Whole electrons as constraints: CH₃S as the C–S bond stretches, (7e, 6o)

The model geometry is Cs, with these bond lengths in Å: C–S 1.79; C–H1, C–H3 1.10; C–H2 1.10. Angles: H1–C–H2 108°, H1–C–H3 110°, H2–C–S 107°. From there C–S is set to r = 1.79, 3.6, 4.5 and 5.7 Å, the pieces moving rigidly. At each point H is the Coulomb Hamiltonian of 7 electrons in the 6 active orbitals of a ²A′ CASSCF/cc-pVDZ solution, with 9 inner orbitals (7 a′, 2 a″) kept full. This finite model is defined by its integrals in double precision, and its lower bounds say nothing about the continuum.

The active orbitals are rotated to diagonalize their Löwdin population on one side of the bond, A (S), assigned to A if that exceeds ½, and made natural within each side. At 5.7 Å, A has orbitals 1 and 2 of these (Cs labels):
1 (a′): S 3p
2 (a′): S 3p
3 (a″): σ(C–H1, C–H3); C 2p 55%, H1/H3 1s 44%
4 (a′): σ(C–H2); H2 1s 44%, C 2p 44%
5 (a′): on C; C 2p 86%, C 2s 11%
6 (a′): σ*(C–H2); H2 1s 53%, C 2p 32%

E(r) is H's lowest doublet eigenvalue, in millihartree (mEh) from −437.155 hartree, and the stretching energy is E(5.7 Å) − E(1.79 Å). Do the density-matrix lower bounds share out fractions of an electron, and what does it buy to forbid that?

Energy bounds are rounded outwards (lower ones down, upper ones up). The gaps and percentages that follow come from the printed numbers, and are rounded up where marked ≤.

⟨H⟩ is linear in the one- and two-electron density matrices (the moments), so its minimum under conditions that every state obeys is a lower bound, here certified in interval arithmetic. The minimizing moments are called the optimum. With annihilators a, occupations n = a†a and their total N, ⟨B†B⟩ ≥ 0 for any linear combination B of monomials aa (D), a†a† (Q) or a†a (G). For aaa (T1) or a†aa (T2), the three-electron terms cancel in ⟨B†B + BB†⟩ ≥ 0. With S_z = S = 1/2, the sum rules are ⟨X(N↑ − 4)⟩ = ⟨X(N↓ − 3)⟩ = ⟨XS₊⟩ = 0 for X = 1 or a†a.

A count K, meaning a sum of occupations with integer coefficients, has integer eigenvalues, so ⟨(K − j)(K − j − 1)⟩ ≥ 0 for every whole j. This cut is linear in the moments. It says that if ⟨K⟩ has the fractional part f, then K's variance is at least f(1 − f), where G only asks for 0.

Full CI gives a numerically exact trial state Ψ, and a stretching energy of 96.442 mEh. Each lower bound below is followed by its gap to the trial energy, as a share of that. N_A counts the active electrons on A, and is listed by its mean and variance (rounded and uncertified).
r | E ≤ | N_A in Ψ | E ≥ by DQG | its N_A | E ≥ by DQG+T1+T2 | its N_A
1.79 Å | −0.433 | 4.123, 0.407 | −2.290 (1.9%) | 4.123, 0.400 | −0.459 (0.027%) | 4.123, 0.407
3.6 Å | 93.301 | 2.008, 0.017 | 92.055 (1.3%) | 2.010, 0.019 | 93.297 (0.0041%) | 2.008, 0.017
4.5 Å | 95.677 | 2.000, 0.001 | 94.921 (0.78%) | 2.002, 0.002 | 95.675 (≤ 0.0021%) | 2.000, 0.001
5.7 Å | 96.009 | 2.000, 0.000 | 95.407 (0.62%) | 2.001, 0.000 | 96.008 (≤ 0.0011%) | 2.000, 0.000
At 5.7 Å neither optimum clearly breaks the cut for N_A, but other counts can still be too sharp. (A's number of orbitals is 2 at 5.7 Å but 3 at 1.79 Å, which shifts N_A between rows by itself.)

At 5.7 Å, Ψ has the leading weights |112210⟩ 0.9897, |112012⟩ 0.0087, |112111⟩ 0.0010, |112021⟩ 0.0004 (digits are occupations), and the mean occupations 1.00, 1.00, 2.00, 1.98, 1.00, 0.02. The DQG optimum has 1.00, 1.00, 2.00, 1.98, 1.00, 0.02. A search over coefficients 0 and ±1 now adds, at first one at a time, cuts that are violated by over 0.001 (n with no arrow counts both spins). Each line describes the optimum under the cuts above it, only the first few are shown, and a sum marked ≈ was taken before rounding. From DQG, each line's cut is the best of up to six tried.

From DQG, where E ≥ 95.407:
K = n₂ + n₆↓ − n₁ has the mean 0.0097 and the variance 0.0041, below 0.0097×0.9903 = 0.0096 (in Ψ, 0.0098 and 0.0097). Imposing ⟨K(K − 1)⟩ ≥ 0 gains next to nothing.
K = n₁ + n₂ + n₅↓ − n₄ − n₆ has the mean 0.6624 and the variance 0.2223, below 0.6624×0.3376 = 0.2236 (in Ψ, 0.6666 and 0.2234). Imposing ⟨K(K − 1)⟩ ≥ 0 gives E ≥ 95.409, with 0.3% of the gap closed so far.
K = n₃↑ + n₄ + n₆ − n₁ − n₂ has the mean 0.9987 and the variance 0.0003, below 0.9987×0.0013 = 0.0013 (in Ψ, 0.9998 and 0.0006). Imposing ⟨K(K − 1)⟩ ≥ 0 gives E ≥ 95.433, with 4.3% of the gap closed so far.
K = n₃↓ + n₄↑ + n₅ + n₆ − n₁ − n₂ has the mean 1.0096 and the variance 0.0082, below 0.0096×0.9904 = 0.0095 (in Ψ, 1.0096 and 0.0095). Imposing ⟨(K − 1)(K − 2)⟩ ≥ 0 gives E ≥ 95.438, with 5.1% of the gap closed so far.

At 3.6 Å, the orbitals are 1 [S 3p, a′], 2 [S 3p, a′], 3 [σ(C–H1, C–H3), a″], 4 [σ(C–H2), a′], 5 [on C, a′] and 6 [σ*(C–H2), a′], with the first 2 on A. Ψ has the leading weights |112210⟩ 0.973, |212200⟩ 0.012, |112012⟩ 0.0086, |012220⟩ 0.0046, and the mean occupations 1.01, 1.00, 2.00, 1.98, 0.99, 0.02. The DQG optimum has 1.01, 1.00, 2.00, 1.98, 0.99, 0.02.

From DQG, where E ≥ 92.055:
K = n₁ + n₃↑ + n₄↑ + n₅ − n₂ has the mean 2.9896 and the variance 0.0067, below 0.9896×0.0104 = 0.0103 (in Ψ, 2.9903 and 0.0099). Imposing ⟨(K − 2)(K − 3)⟩ ≥ 0 gains next to nothing.
K = n₁↑ + n₂ + n₃↑ + n₄↓ + n₆↑ − n₄↑ − n₆↓ has the mean 2.8029 and the variance 0.1542, below 0.8029×0.1971 = 0.1583 (in Ψ, 2.8051 and 0.1593). Imposing ⟨(K − 2)(K − 3)⟩ ≥ 0 gains next to nothing.

The lower bounds after up to 11 such cuts each, with the share of each gap that the cut for N_A alone closes, and that all of them close (– if the search found none violated by over 0.001 at the start, or there was no gap):
r | DQG and cuts | N_A alone | all cuts | DQG+T1+T2 and cuts | N_A alone | all cuts
1.79 Å | −2.289 (1.9%) | – | 0.1% | −0.459 (0.027%) | – | –
3.6 Å | 92.058 (1.3%) | – | 0.2% | 93.297 (0.0041%) | – | –
4.5 Å | 94.924 (0.78%) | – | 0.4% | 95.675 (≤ 0.0021%) | – | –
5.7 Å | 95.438 (0.59%) | – | 5.1% | 96.008 (≤ 0.0011%) | – | –

At 5.7 Å, DQG with cuts (30 s, the whole search included) is still looser than DQG+T1+T2 without (10 s). In this orbital space the stretching energy is at least 95.407 − (−0.433) = 95.84 mEh by DQG, and at least 96.008 − (−0.433) = 96.441 by DQG+T1+T2.